Nucleation of superconductivity at a surface in a reversing magnetic field

The linearized Ginzburg–Landau operator H = −∂²/∂x² + (−i∂/∂y − A(x))² + V(x) acts in the continuum half-plane, with ∂ψ/∂x = 0 at x = 0. The field B = A′ is −0.5 for 0 < x < 1 and 1 for x > 1, and A(0) = 0. V is −0.5 for 0 < x < 1, and otherwise 0. Enclose E, the bottom of the spectrum.

Bounds are rounded outwards (lower ones down, upper ones up), and the least values of G and the parabolas' minima are rounded down. Gaps come from the printed numbers.

Here A = −½x and x − 1.5 in turn. For ψ = e^(iky)f(x), the potential for f is (A − k)² + V, with lowest level E(k).

From above, take f = 15 − 2x − x² on 0 < x < 3, and 0 elsewhere.
x | ∫f² | ∫f′² | ∫Af² | ∫A²f²
0 to 1 | 2813/15 | 28/3 | −2609/60 | 5839/420
1 to 3 | 1696/15 | 224/3 | 16/3 | 1976/105
The best k is ⟨A⟩ ≈ −0.1269, with energy 0.2794 + 0.1089 − 0.0161 − 0.3119 (the last from V), so E ≤ 0.061.

At k = −0.2, for any continuous F, expanding ∫(f′ + Ff)² ≥ 0 bounds E(k) by the least of G = F′ − F² + (A + 0.2)² + V.
x | F | G | least
0 to 0.25 | 0.44x | −0.02 − 0.2x + 0.0564x² | −0.067
0.25 to 0.5 | −0.02 + 0.52x | 0.0596 − 0.1792x − 0.0204x² | −0.036
0.5 to 0.75 | −0.04 + 0.56x | 0.0984 − 0.1552x − 0.0636x² | −0.054
0.75 to 1 | −0.1 + 0.64x | 0.17 − 0.072x − 0.1596x² | −0.062
1 to 1.25 | 0.22 + 0.32x | 1.9616 − 2.7408x + 0.8976x² | −0.062
1.25 to 1.5 | 0.07 + 0.44x | 2.1251 − 2.6616x + 0.8064x² | −0.053
1.5 to 1.75 | 0.01 + 0.48x | 2.1699 − 2.6096x + 0.7696x² | −0.043
1.75 to 2 | 0.01 + 0.48x | 2.1699 − 2.6096x + 0.7696x² | −0.040
above 2 | −0.63 + 0.8x | 2.0931 − 1.592x + 0.36x² | 0.333
The boundary term has the right sign, as F(0) = 0 ≥ 0, so E(−0.2) ≥ −0.067, against an uncertified estimate of −0.002.

Outside −3 ≤ k ≤ 2.5, |A − k| ≥ 2.5 for 0 ≤ x ≤ 1. Any zero of A − k then has 2.5 magnetic lengths of uniform field on each side. Cut out with Neumann ends, that oscillator starts above 0.98|B|, and the potential is higher everywhere else, so E(k) ≥ 0.98. In between, E(k) − k² is a minimum of functions linear in k, so it's concave and lies above its chords. Fine step potentials bound E(k) at each node:
k | E(k) ≥ | parabola below E back to the last node (rounded) | its minimum
−3 | 7.779 | – | –
−0.6 | 0.176 | k² + 0.4321k + 0.0753 | 0.176 at −0.6
−0.2 | −0.002 | k² + 0.3550k + 0.0290 | −0.002 at −0.2
0 | 0.019 | k² + 0.3050k + 0.0190 | −0.005 at −0.15
1.1 | 0.909 | k² − 0.2909k + 0.0190 | −0.003 at 0.15
2.5 | 0.999 | k² − 3.53571k + 3.58829 | 0.462 at 1.77
The weakest stretch, −0.2 to 0, gives E ≥ −0.005.

Finite elements at k = −0.16 give E ≤ −0.003290. Adding nodes where the bound is weakest, with each E(k) bounded to five places:
nodes | weakest k | lower | gap/max abs(B) | seconds
2 | 0.37 | −3.6 | 3.6 | 0.4
4 | −0.21 | −0.023 | 0.020 | 0.6
7 | −0.16 | −0.003355 | 6.5e-5 | 1
8 | −0.16 | −0.003315 | 2.5e-5 | 1
With 8 nodes, the parabolas stay above the unrounded upper bound outside [−0.2, −0.15], so any minimizing k lies there.

At k = −0.16, ⟨x⟩ ≈ 0.77, ⟨(A − k)²⟩ ≈ 0.0764 and E″ ≈ 1.8, and the regions hold 0.6969 and 0.3031 of the state (uncertified). The band dips at least 1.003 below the bulk Landau level 1.